A particle in a wavy disc with the harmonics 3 and 4

A hard wall follows (ρ cos t, ρ sin t), with ρ = 1 + 0.1 cos 3t − 0.05 cos 4t. Bound the lowest eigenvalue λ of the continuum −∇² inside.

Bounds, including those on the sums u and v, are rounded outwards (lower ones down, upper ones up). Percentages come from the printed bounds.

The area is 1.00625π, so Faber–Krahn gives λ ≥ 5.747. In polar coordinates, these two sums solve −∇²ψ = k²ψ exactly, for k = 2.4 and 2.5:

u = J₀(2.4r) + 0.02 J₁(2.4r) cos θ + 0.01 J₂(2.4r) cos 2θ + 0.62 J₃(2.4r) cos 3θ − 0.91 J₄(2.4r) cos 4θ − 0.21 J₅(2.4r) cos 5θ − 3.4 J₆(2.4r) cos 6θ
v = J₀(2.5r) + 0.06 J₁(2.5r) cos θ − 0.01 J₂(2.5r) cos 2θ + 0.6 J₃(2.5r) cos 3θ − 0.73 J₄(2.5r) cos 4θ − 0.25 J₅(2.5r) cos 5θ − 2.6 J₆(2.5r) cos 6θ

Along the part of the wall that symmetry doesn't repeat, with each term rounded to three decimals and left out if that gives zero:

t | r | u on the wall | v on the wall
0° | 1.050 | −0.058 + 0.010 + 0.004 + 0.137 − 0.069 − 0.004 − 0.015 = 0.005 | −0.108 + 0.028 − 0.005 + 0.144 − 0.063 − 0.006 − 0.014 = −0.024
15° | 1.046 | −0.053 + 0.010 + 0.004 + 0.096 − 0.034 − 0.001 = 0.022 | −0.103 + 0.027 − 0.004 + 0.101 − 0.031 − 0.002 = −0.012
30° | 1.025 | −0.028 + 0.009 + 0.002 + 0.032 + 0.003 + 0.013 = 0.031 | −0.079 + 0.025 − 0.002 + 0.029 + 0.005 + 0.013 = −0.009
45° | 0.979 | 0.029 + 0.008 − 0.083 + 0.054 + 0.002 = 0.010 | −0.022 + 0.022 − 0.088 + 0.050 + 0.003 = −0.035
60° | 0.925 | 0.099 + 0.006 − 0.002 − 0.103 + 0.022 − 0.001 − 0.007 = 0.014 | 0.049 + 0.016 + 0.002 − 0.109 + 0.021 − 0.002 − 0.007 = −0.030
75° | 0.904 | 0.127 + 0.003 − 0.003 − 0.069 − 0.021 − 0.002 = 0.035 | 0.077 + 0.008 + 0.004 − 0.073 − 0.019 − 0.003 = −0.006
90° | 0.950 | 0.066 − 0.004 − 0.049 + 0.009 = 0.022 | 0.016 + 0.004 − 0.045 + 0.008 = −0.017
105° | 1.046 | −0.053 − 0.003 − 0.004 + 0.096 − 0.034 + 0.004 = 0.006 | −0.103 − 0.007 + 0.004 + 0.101 − 0.031 + 0.006 = −0.030
120° | 1.125 | −0.142 − 0.004 − 0.002 + 0.158 + 0.043 + 0.003 − 0.022 = 0.034 | −0.190 − 0.012 + 0.002 + 0.165 + 0.039 + 0.004 − 0.021 = −0.013
135° | 1.121 | −0.138 − 0.006 + 0.111 + 0.085 − 0.004 = 0.048 | −0.186 − 0.017 + 0.116 + 0.078 − 0.006 = −0.015
150° | 1.025 | −0.028 − 0.009 + 0.002 + 0.032 − 0.003 + 0.013 = 0.007 | −0.079 − 0.025 − 0.002 + 0.029 − 0.005 + 0.013 = −0.069
165° | 0.904 | 0.127 − 0.011 + 0.003 − 0.069 − 0.021 + 0.001 = 0.030 | 0.077 − 0.032 − 0.004 − 0.073 − 0.019 + 0.001 = −0.050
180° | 0.850 | 0.201 − 0.011 + 0.004 − 0.084 − 0.033 + 0.002 − 0.005 = 0.074 | 0.152 − 0.034 − 0.004 − 0.090 − 0.031 + 0.002 − 0.004 = −0.009

A fine grid with a bound on the second derivative proves u ≥ 0.0031 and v ≤ −0.0051 on the whole wall. As v(0) = 1, a nodal domain of v lies inside, so λ ≤ 2.5² = 6.25. If u were negative somewhere inside, that nodal domain would have the level 2.4², and so by Faber–Krahn an area of at least 1.004π. For r ≤ 0.1, |Jₘ(x)| ≤ (x/2)ᵐ/m! gives u ≥ J₀(0.24) − 0.003 > 0. The remaining area 0.99625π is too small. So u is positive, and by Barta λ ≥ 2.4² = 5.76. Linear programs for the coefficients, which must leave a margin for the gaps in the grid, give:

highest order | lower | upper | gap/upper | time
0 | 4.48 | 8.01 | 44% | 0.2 s
1 | 4.73 | 7.29 | 35% | 0.4 s
2 | 4.75 | 7.10 | 33% | 0.2 s
4 | 5.78 | 6.23 | 7.2% | 0.3 s
7 | 5.91 | 6.08 | 2.8% | 0.5 s
11 | 5.967 | 6.026 | 0.98% | 0.7 s
17 | 5.987 | 6.006 | 0.32% | 1.4 s

The best lower bound, 5.987, beats Faber–Krahn by 4.2%.